Eight impenetrable particles of unequal masses

Point particles of masses 2, 1, 3, 4, 1, 1, 2 and 3 keep that order in a hard box of length 1. H = −Σ(1/mᵢ)∂ᵢ², and ψ vanishes at every contact, so this is a billiard in an 8-simplex. Bound its ground energy E, in units of π².

Bounds are rounded outwards (lower ones down, upper ones up). Percentages come from the printed bounds.

Equal masses m are free fermions with E = 204/m, and adding mass lowers E, so 51 ≤ E ≤ 204.

Let s₀, …, s₈ be the gaps. Their product φ is positive, and its local energy Hφ/φ, whose minimum is a lower bound (Barta), is 1/(s₀s₁) + 2/(s₁s₂) + 2/(3s₂s₃) + 1/(2s₃s₄) + 2/(s₄s₅) + 2/(s₅s₆) + 1/(s₆s₇) + 2/(3s₇s₈). Apply AM–GM with the weights (7, 8, 5, 4, 8, 7, 5, 6)/50. The resulting monomial is least at s = (7, 15, 13, 9, 12, 15, 12, 11, 6)/100, so π²E ≥ 8×50³/(6⁶·7¹⁴·8¹⁶·9⁹·10⁵·11¹¹·12²⁴·13¹³·14⁷·15³⁵·16⁴·18⁶)^(1/50), or E ≥ 70.39.

Dropping the kinetic energy of every (k + 1)-th particle turns it into a wall that may stand anywhere. A block between walls costs e/length², and by Hölder the blocks together cost at least (Σ∛e)³. Unequal blocks are triangles and tetrahedra, certified by finite elements. Their e and all cube roots are rounded down.

k | frozen particles | blocks' masses and e | cost
1 | 1, 3, 5, 7 | (1) 1; (4) 1/4; (1) 1; (3) 1/3 | (1 + 0.629 + 1 + 0.693)³ ≥ 36.66
1 | 2, 4, 6, 8 | (2) 1/2; (3) 1/3; (1) 1; (2) 1/2 | (0.793 + 0.693 + 1 + 0.793)³ ≥ 35.25
2 | 1, 4, 7 | (1, 3) 3.111; (1, 1) 5; (3) 1/3 | (1.459 + 1.709 + 0.693)³ ≥ 57.55
2 | 2, 5, 8 | (2) 1/2; (3, 4) 1.450; (1, 2) 3.643 | (0.793 + 1.131 + 1.538)³ ≥ 41.49
2 | 3, 6 | (2, 1) 3.643; (4, 1) 2.812; (2, 3) 2.062 | (1.538 + 1.411 + 1.272)³ ≥ 75.20
3 | 1, 5 | (1, 3, 4) 6.752; (1, 2, 3) 8.116 | (1.890 + 2.009)³ ≥ 59.27
3 | 2, 6 | (2) 1/2; (3, 4, 1) 6.896; (2, 3) 2.062 | (0.793 + 1.903 + 1.272)³ ≥ 62.47
3 | 3, 7 | (2, 1) 3.643; (4, 1, 1) 9.474; (3) 1/3 | (1.538 + 2.115 + 0.693)³ ≥ 82.08
3 | 4, 8 | (2, 1, 3) 7.924; (1, 1, 2) 11.25 | (1.993 + 2.240)³ ≥ 75.84

Each particle moves in k of its k + 1 rows, so E ≥ 36.66 + 35.25 ≥ 71.91, E ≥ (57.55 + 41.49 + 75.20)/2 ≥ 87.12 and E ≥ (59.27 + 62.47 + 82.08 + 75.84)/3 ≥ 93.22. From above, try Πsᵃ, with a power a for each gap.

gap | adjacent Σ1/m | a | Σ(1/m)/(2a − 1) | mean s
s₀ | 1/2 | 5/4 | 1/3 | 3.5/34 = 0.103
s₁ | 1/2 + 1 = 3/2 | 3/2 | 3/4 | 4/34 = 0.118
s₂ | 1 + 1/3 = 4/3 | 3/2 | 2/3 | 4/34 = 0.118
s₃ | 1/3 + 1/4 = 7/12 | 5/4 | 7/18 | 3.5/34 = 0.103
s₄ | 1/4 + 1 = 5/4 | 3/2 | 5/8 | 4/34 = 0.118
s₅ | 1 + 1 = 2 | 7/4 | 4/5 | 4.5/34 = 0.132
s₆ | 1 + 1/2 = 3/2 | 3/2 | 3/4 | 4/34 = 0.118
s₇ | 1/2 + 1/3 = 5/6 | 5/4 | 5/9 | 3.5/34 = 0.103
s₈ | 1/3 | 1 | 1/3 | 3/34 = 0.088

With Σ(2a + 1) = 34 and the fourth column's sum, Dirichlet's integral gives π²E ≤ 33×32×(1873/360)/4. A polynomial factor improves on it:

degree | terms | E ≤ | excess over 93.22 | time
0 | 1 | 139.2 | 49% | 4 ms
1 | 9 | 136.2 | 46% | 5 ms
2 | 45 | 126.5 | 36% | 7 ms
3 | 165 | 123.6 | 33% | 30 ms

So 93.22 ≤ E ≤ 123.6, where the lower bound is that of k = 3. The last trial state has the mean gaps (0.089, 0.125, 0.120, 0.094, 0.120, 0.141, 0.127, 0.105, 0.079).